Weighted cluster bounds for the Hubbard model on a chain with hexagons and five sites per cell at n = 3/5

Spin-½ electrons move on an infinite one-dimensional lattice with sites A, B, C, D and E in each cell. Each cell's bonds, with the far end's cell offset in brackets, are of three types:
  α: A–B, B–C
  β: C–E, E–A(1)
  γ: D–E, E–D(1)
Coordination numbers are 2 for A, B, C and D, and 4 for E.

  H = −Σ_bonds t T_ij + Σ_sites U d_i,

with T_ij = Σ_σ (c†_iσ c_jσ + h.c.), n_i = n_i↑ + n_i↓ and d_i = n_i↑ n_i↓. Here t = 1 and U = 10. There are n = 3/5 electrons per site, or 3 per cell, and e is the ground-state energy per site. How well do clusters of 2 to 8 sites, and stars, bound e from below?

Bounds are rounded outwards (lower ones down, upper ones up), and levels are rounded down unless marked “about”. Unless stated otherwise, gaps and percentages come from the printed numbers.

Single bonds. Sharing each site's terms equally among its bonds writes H − μ Σ n_i, with μ = 0.2, as a sum of two-site operators h.
  α, 2 per cell (1 = A, 2 = B): h = −T_12 + 5(d_1 + d_2) − 0.1(n_1 + n_2). With N = 0 to 4 electrons the lowest levels are 0, −1.1, 2.3 − 0.5√41 ≥ −0.9016, 3.7 and 9.6.
  β, 2 per cell (1 = C, 2 = E): h = −T_12 + 5 d_1 + 2.5 d_2 − 0.1 n_1 − 0.05 n_2. The levels are 0, −0.075 − 0.025√1601 ≥ −1.0754, −1.0677, 1.9436 and 7.2.
  γ, 2 per cell (1 = D, 2 = E): the same h as β.
A cell has ⟨Σ n_i⟩ = 3, so e ≥ [2 × (−1.1) + 2 × (−1.0754) + 2 × (−1.0754) + 0.2 × 3]/5 ≥ −1.1804.

Stars. Give each site its own terms, with μ = 0.2, and half of each of its bonds. Its neighbours then enter through a single orbital 2, with hopping ½√(Σt²).
  A and C: Σt² = 2 × 1², so h = −√0.5 T_12 + 10 d_1 − 0.2 n_1, with lowest level −1.1572 at N = 2.
  B: Σt² = 2 × 1², so h = −√0.5 T_12 + 10 d_1 − 0.2 n_1, with lowest level −1.1572 at N = 2.
  D: Σt² = 2 × 1², so h = −√0.5 T_12 + 10 d_1 − 0.2 n_1, with lowest level −1.1572 at N = 2.
  E: Σt² = 4 × 1², so h = −T_12 + 10 d_1 − 0.2 n_1, with lowest level −1.6160 at N = 2.
So e ≥ [2 × (−1.1572) − 1.1572 − 1.1572 − 1.6160 + 0.2 × 3]/5 ≥ −1.1290.

Upper bounds come from trial states. Uncorrelated sites, filled at random so as to minimize just the on-site terms, have energy 0. A Hartree–Fock state (local spins up to 0.35, a net spin of 0.30 per site) gives e ≤ −0.6563. Matrix-product states of bond dimension 16, 40 and 100 give e ≤ −0.7491, −0.7559 and −0.7568. A gap is the distance from a lower bound to −0.7568, relative to the energy 0.7568 gained over the uncorrelated sites.

Anderson's clusters. Averaging a ground state over the lattice's symmetries keeps its energy and gives equivalent terms equal means. The equivalent sites are A ~ C. So if a cluster operator h has the same total coefficient, for each type of term, as one cell of H − μ Σ n_i, then 5e − 3μ = ⟨h⟩, which is at least the lowest level λ of h over all sectors of particle number and Sᶻ. Each bound has its own best μ, and a cluster's means refer to a mixture of the lowest states of h with the right density. Several clusters (I, II, …) may share h, and then their λ add. In equal sharing, each of them counts once for every symmetric copy that it has per cell. The table gives the lower bound on e when each total is shared equally, and when the shares are optimized. Sites are named by position, so B1 is site B of cell 1.
row | sites | shape | bonds | largest sector | equal weights | optimized | gap | seconds
(a) | B0 C0 E0; C0 D0 E0 | path; path | 1α 1β; 1β 1γ | 9 | −1.1221 | −1.0784 | 42% | 0.1
(b) | B0 C0 E0; E0 D1 E1 | path; path | 1α 1β; 2γ | 9 | −1.0836 | −1.0797 | 43% | <0.1
(c) | B0 C0 D0 E0 | path | 1α 1β 1γ | 36 | −0.9773 | −0.9773 | 29% | <0.1
(d) | A0 B0 C0 D0 E0 | path | 2α 1β 1γ | 100 | −1.0184 | −0.9701 | 28% | 0.2
(e) | E0 A1 B1 C1 D1 E1 | 6-ring | 2α 2β 2γ | 400 | −0.8386 | −0.8386 | 11% | 0.2
(f) | C0 E0 A1 B1 C1 D1 E1 | 6-ring, one dangling site | 2α 3β 2γ | 1225 | −0.8446 | −0.8289 | 9.5% | 2
(g) | C0 E0 A1 B1 C1 D1 E1 A2 | 6-ring, two dangling sites | 2α 4β 2γ | 4900 | −0.8499 | −0.8221 | 8.6% | 9
With equal weights (d), (f) and (g) each lose to some smaller cluster. Optimized, (f) with 7 sites beats every equal-weight row.

Number the sites as listed, from 1. Row (a) has bonds α 12, β 23 in I and β 13, γ 23 in II. Its optimized weights, at μ = −0.6, round to
  h on I = −2 T_12 − 1.26 T_23 + 17.48 d_2 + 10 d_1 + 1.93 d_3 + 0.68 n_2 + 0.6 n_1 + 0.61 n_3.
  h on II = −0.74 T_13 − 2 T_23 + 2.52 d_1 + 10 d_2 + 8.07 d_3 + 0.52 n_1 + 0.6 n_2 − 0.01 n_3.
With 0, 1, 2, … electrons the lowest levels are about 0.00, −1.723, −1.721, −0.04, 3.16, 14.44, 33.19 on I; 0.00, −1.863, −1.871, −0.60, 2.51, 11.10, 22.81 on II. The proved minima give e ≥ [−1.7228 − 1.8712 − 0.6 × 3]/5 = −1.0788. A separate certificate, not shown, has less rounded coefficients, and its own minima over all particle numbers give −1.0784.

Row (d) has bonds α 12 23, β 35, γ 45. Its optimized weights, at μ = 0.03, round to
  h = −0.28 T_12 − 1.72 T_23 − 2 T_35 − 2 T_45 − 0.12 d_1 + 20.12 d_3 + 10 d_2 + 10 d_4 + 10 d_5 + 0.16 n_1 − 0.22 n_3 − 0.03 n_2 − 0.03 n_4 − 0.03 n_5.
The levels are about 0.00, −3.22, −4.940, −4.940, −4.941, −4.51, −2.74, 6.40, 16.66, 29.13, 49.70. The proved minimum gives e ≥ [−4.9409 + 0.03 × 3]/5 ≥ −0.9702. A separate certificate with less rounded coefficients gives −0.9701.

Row (f) has bonds α 34 45, β 12 23 57, γ 26 67. In its certificate, at μ = 0, h is the sum over rows of the coefficient times the average of the operators.
operators | equal share | mean at equal shares (uncertified) | optimized coefficient, rounded
T_ij on α bonds, total −2:
  T_34 | 1/2 | 0.81 | −0.97
  T_45 | 1/2 | 0.78 | −1.03
T_ij on β bonds, total −2:
  T_12 | 1/3 | 0.91 | −0.26
  T_23 | 1/3 | 0.66 | −0.94
  T_57 | 1/3 | 0.69 | −0.8
T_ij on γ bonds, total −2:
  T_26 | 1/2 | 0.79 | −1.12
  T_67 | 1/2 | 0.84 | −0.88
d_i on A and C, total 20:
  d_1 | 1/3 | 0.003 | 1.47
  d_3 | 1/3 | 0.01 | 9.98
  d_5 | 1/3 | 0.01 | 8.55
d_i on E, total 10:
  d_2 | 1/2 | 0.03 | 6.21
  d_7 | 1/2 | 0.01 | 3.79
n_i on A and C, total 0:
  n_1 | 1/3 | 0.55 | −0.11
  n_3 | 1/3 | 0.61 | 0.07
  n_5 | 1/3 | 0.60 | 0.04
n_i on E, total 0:
  n_2 | 1/2 | 0.64 | −0.08
  n_7 | 1/2 | 0.61 | 0.08
The terms that leave no choice add 10 d_4 + 10 d_6.
The levels are about 0.00, −1.92, −3.45, −3.95, −4.144, −4.146, −3.37, −2.13, −0.69, 3.54, 9.97, 18.33, 28.19, 38.69, 50.00. The proved minimum gives e ≥ −4.1460/5 = −0.8292. A separate certificate with less rounded coefficients gives −0.8289. Equal weights let ⟨T_12⟩ exceed ⟨T_23⟩ by 0.25, and the optimum brings both to about 0.73.

Reweighting (f) gains 0.0157, or 18% of its gap at equal weights. By the unrounded bounds of separate runs, reweighting only T_ij gives 46% of that gain, only d_i gives 19% and only n_i gives 3%. Reweighting all but T_ij gives 20%, all but d_i gives 60% and all but n_i gives 90%.

The gap 0.0721 of (f) splits among the terms of H by the difference of their uncertified means:
term | coefficient per site | mean in the bound | in the best trial state | part of the gap
T_ij on α bonds | −0.4 | 0.74320 | 0.70987 | 0.0133
T_ij on β bonds | −0.4 | 0.73185 | 0.70752 | 0.0097
T_ij on γ bonds | −0.4 | 0.82913 | 0.68868 | 0.0562
d_i on A and C | 4 | 0.00525 | 0.00511 | −0.0006
d_i on B | 2 | 0.00526 | 0.00349 | −0.0035
d_i on D | 2 | 0.00846 | 0.00593 | −0.0051
d_i on E | 2 | 0.02219 | 0.02314 | 0.0019
These approximate parts add up to 0.0719.

Result: −0.8221 ≤ e ≤ −0.7568, a gap of 8.6%. The lower bound comes from row (g), by a separate certificate that is not shown. The best mean-field energy found, −0.6563, is too high by 0.1005 to 0.1658.